Casimir bounds for Mn₁₁ as a polyhedron of 4 triangles, 4 quadrilaterals and 2 pentagons

All 11 sites are Mn³⁺ (s = 2). H = Σ J Sᵢ·Sⱼ over 19 bonds (model values, cm⁻¹):
J = 12 on the path 1–2–…–11, 1–6, 1–8, 2–5, 3–9, 4–9, 4–10, 5–11, 6–8, 7–11
Bound E₀, the lowest of its 4.9×10⁷ energies, by splitting H into solvable pieces.

Bounds, including those in the coupled state's steps, are rounded outwards (lower ones down, upper ones up). Gaps, the slack and its shares come from the printed numbers.

If H is a sum of pieces, E₀ is at least the sum of their lowest eigenvalues. S(A) sums the spins on the sites A, so S(A)² = Σ s(s+1) + 2Σ Sᵢ·Sⱼ. Two such spins of sizes a and b, coupled to c (written a ⊗ b → c), have S(A)·S(B) = [c(c+1) − a(a+1) − b(b+1)]/2. Images are under the 4 symmetries generated by (1 3)(4 6)(7 10)(8 9) and (1 7)(2 11)(3 10).

Minimizing each bond, E₀ ≥ −19×12×2×(2 + 1) = −1368. That would need S₄·S(3,5,9,10) = −4×6 = −24, below its minimum −18.

A star is a site with some of its neighbours. A linear program shares the couplings among stars:
  6 S₄·S(3,5,9,10) ≥ −6×2×(8 + 1) = −108; likewise S₆·S(1,5,7,8)
  6 S₅·S(2,4,6,11) ≥ −6×2×(8 + 1) = −108
  6 S₈·S(1,6,7,9) ≥ −6×2×(8 + 1) = −108; likewise S₉·S(3,4,8,10)
  6 S₁·S(2,6,8) ≥ −6×2×(6 + 1) = −84; likewise S₃·S(2,4,9), S₇·S(6,8,11) and S₁₀·S(4,9,11)
  6 S₂·S(1,3,5) ≥ −6×2×(6 + 1) = −84; likewise S₁₁·S(5,7,10)
Pairs in several pieces get their full J: 2×6 = 12 on 1–2, 1–6, 1–8, 2–5, 4–5, 4–9, 8–9 (and pairs equivalent by symmetry). So E₀ ≥ −2×108 − 108 − 2×108 − 4×84 − 2×84 = −1044. No weights do better: ⟨Sᵢ·Sⱼ⟩ = −5 on 1–2, 2–3, 4–5, 5–6, 7–11, 8–9, 10–11; −4.5 on 1–6, 1–8, 3–4, 3–9, 4–10, 6–7, 7–8, 9–10; −4 on 2–5, 4–9, 5–11, 6–8 obeys all such inequalities at this energy. But it makes S(1,6,8)² = 18 + 2×(−2×4.5 − 4) = −8, below its minimum 0.

Adding triangles:
  12 S₂·S(1,3,5) ≥ −12×2×(6 + 1) = −168; likewise S₁₁·S(5,7,10)
  6 S₄·S(3,5,10) ≥ −6×2×(6 + 1) = −84; likewise S₆·S(1,5,7)
  6 S₈·S(1,7,9) ≥ −6×2×(6 + 1) = −84; likewise S₉·S(3,8,10)
  3 S(1,6,8)² ≥ 0; likewise S(3,4,9)², S(4,9,10)² and S(6,7,8)²
  6 S₅·S(4,6) ≥ −6×2×(4 + 1) = −60
Pairs in several pieces get their full J: 2×6 = 12 on 1–6, 1–8, 4–5, 4–9, 8–9 (and pairs equivalent by symmetry). Subtract the squares' s(s+1) terms, 36×6 = 216. So E₀ ≥ −2×168 − 2×84 − 2×84 − 60 − 216 = −948. Bicliques such as S(1,5)·S(2,6) gain nothing.

S(A)², S(B)² and S(A)·S(B) commute, so mixed pieces are solvable too, bonded or not:
  −1.2 S₂·S(4,5,6,8,9) + 0.375 S(4,5,6,8,9)² is least at 2 ⊗ 3 → 5: −1.2×6 + 0.375×12 = −2.7 [2 images]
  −1.5 S(8,9)·S(2,4,5,11) + 2.625 S(8,9)² + 0.125 S(2,4,5,11)² is least at 0 ⊗ 0 → 0: −1.5×0 + 2.625×0 + 0.125×0 = 0 [2 images]
  1.5 S(4,9)·S(3,5,10) + 1.8 S(4,9)² is least at 2 ⊗ 6 → 4: 1.5×(−14) + 1.8×6 = −10.2 [2 images]
  8.75 S₅·S(2,4,6,11) − 0.25 S(2,4,6,11)² is least at 2 ⊗ 8 → 6: 8.75×(−18) − 0.25×72 = −175.5
  10.5 S₁·S(2,6,8) + 2.1 S(2,6,8)² is least at 2 ⊗ 5 → 3: 10.5×(−12) + 2.1×30 = −63 [4 images]
  1.5 S₂·S(1,3,5) ≥ −1.5×2×(6 + 1) = −21; likewise S₁₁·S(5,7,10)
  −2.75 S₂·S₄ ≥ −2.75×2×2 = −11; likewise S₂·S₆, S₄·S₁₁ and S₆·S₁₁
  2.45 S₂·S₅ ≥ −2.45×2×(2 + 1) = −14.7; likewise S₅·S₁₁
  −S₄·S₆ ≥ −2×2 = −4
Pairs in several pieces get their full J: 10.5 + 1.5 = 12 on 1–2, 1–6, 1–8; 4.2 + 0.25 − 0.5 − 1.2 − 2.75 = 0 on 2–4; 8.75 + 2.45 + 1.5 + 2×0.25 − 1.2 = 12 on 2–5; 4.2 − 1.2 − 2×1.5 = 0 on 2–8; 2×0.25 − 0.5 = 0 on 2–11; 8.75 + 1.5 + 2×0.75 + 0.25 = 12 on 4–5; 2×0.75 − 0.5 − 1 = 0 on 4–6; 2×0.75 − 1.5 = 0 on 4–8; 2×4.2 + 3.6 + 2×0.75 − 1.5 = 12 on 4–9; 1.5 + 2×0.75 − 2×1.5 = 0 on 5–8; 2×5.25 + 2×0.75 = 12 on 8–9 (and pairs equivalent by symmetry). Subtract the squares' s(s+1) terms, 46.65×6 = 279.9. So E₀ ≥ −2×2.7 − 2×10.2 − 175.5 − 4×63 − 2×21 − 4×11 − 2×14.7 − 4 − 279.9 = −852.6.

Any state's mean energy bounds E₀ from above. A collinear state with 2, 4, 6, 8, 11 down frustrates 3–9, 6–8, 9–10 and gives −16×48 + 3×48 = −624. In a coupled state Sᵢ acts as gᵢS(A) (projection theorem), with g = 1 at first. Joining A to B adds the energy K times the product S(A)·S(B), where K = Σ J gᵢgⱼ over the bonds between them:
  Align S(2,6,8) to 6: g = 1/3, inner bonds 12×4 = 48.
  Align S(3,10) to 4: g = 1/2.
  S(3,10) with S₉, 4 ⊗ 2 → 4: product (20 − 20 − 6)/2 = −3, K = 2×12×(1/2) = 12, energy −36; g scales by (20 − 3)/20 = 17/20 and 3/20.
  S(3,9,10) with S₅, 4 ⊗ 2 → 6: product (42 − 20 − 6)/2 = 8, K = 0, energy 0; g scales by (20 + 8)/42 = 2/3 and 1/3.
  S(3,5,9,10) with S₄, 6 ⊗ 2 → 4: product (20 − 42 − 6)/2 = −14, K = 2×12×(17/60) + 12×(1/3) + 12×(1/10) = 12, energy −168; g scales by (42 − 14)/20 = 7/5 and −2/5.
  S₁ with S(2,6,8), 2 ⊗ 6 → 4: product (20 − 6 − 42)/2 = −14, K = 3×12×(1/3) = 12, energy −168; g scales by (6 − 14)/20 = −2/5 and 7/5.
  S(3,4,5,9,10) with S₇, 4 ⊗ 2 → 6: product (42 − 20 − 6)/2 = 8, K = 0, energy 0; g scales by (20 + 8)/42 = 2/3 and 1/3.
  S(1,2,6,8) with S₁₁, 4 ⊗ 2 → 6: product (42 − 20 − 6)/2 = 8, K = 0, energy 0; g scales by (20 + 8)/42 = 2/3 and 1/3.
  S(1,2,6,8,11) with S(3,4,5,7,9,10), 6 ⊗ 6 → 0: product (0 − 42 − 42)/2 = −42, K = 12×(119/450)×(14/45) + 2×12×(14/45)×(14/45) + 3×12×(14/45)×(1/3) + 12×(7/75)×(14/45) + 12×(1/3)×(1/3) + 12×(119/450)×(1/3) > 9.7831, energy < −410.89.
So E₀ ≤ 48 − 36 − 2×168 − 410.89 = −734.89, with S = 0.

method | certified E₀ | relative gap to −794.72
19 bonds | ≥ −1368.00 | 72%
+ 79 stars | ≥ −1044.00 | 31%
+ 4 triangles | ≥ −948.00 | 19%
+ 6 bicliques | ≥ −948.00 | 19%
20 pieces as above | ≥ −852.60 | 7.3%
best mixed pieces found on pairs, ≤ 6 connected sites, stars or bicliques (0.3 s) | ≥ −840.81 | 5.8%
SDP, ⟨O†O⟩ ≥ 0 for O linear in the spins (20 moments, <0.1 s) | ≥ −1022.33 | 29%
SDP, O quadratic (456 moments, 0.5 s) | ≥ −800.64 | 0.74%
collinear | ≤ −624.00 | 21%
coupled | ≤ −734.89 | 7.5%
matrix-product state (80 multiplets kept, S = 0, 3 s) | ≤ −794.72 | 0

Uncertified ⟨Sᵢ·Sⱼ⟩, averaged over images, in the matrix-product state (coupled state in brackets): −4.32 (−4.12) on 1–2, −4.23 (−4.24) on 1–6, −3.23 (−3.01) on 1–8, −4.39 (−4.21) on 2–5, −4.43 (−4.37) on 4–5, 1.19 (1.30) on 4–9, −3.86 (−1.22) on 8–9. The last split's slack, −794.72 + 852.6 = 57.88, divides among its pieces by how far their means in that state (from unrounded correlations) exceed their minima:
piece | mean | minimum | share with images
10.5 S₁·S(2,6,8) + 2.1 S(2,6,8)² | −59.1 | −63 | 27%
−1.5 S(8,9)·S(2,4,5,11) + 2.625 S(8,9)² + 0.125 S(2,4,5,11)² | 5.6 | 0 | 19%
1.5 S(4,9)·S(3,5,10) + 1.8 S(4,9)² | −5.1 | −10.2 | 18%
2.45 S₂·S₅ | −10.8 | −14.7 | 13%
−1.2 S₂·S(4,5,6,8,9) + 0.375 S(4,5,6,8,9)² | −0.7 | −2.7 | 7%
8.75 S₅·S(2,4,6,11) − 0.25 S(2,4,6,11)² | −171.8 | −175.5 | 6%
1.5 S₂·S(1,3,5) | −19.6 | −21 | 5%
−2.75 S₂·S₄ | −10.55 | −11 | 3%
−S₄·S₆ | −3.67 | −4 | 1%
Rounding makes the shares total 99%.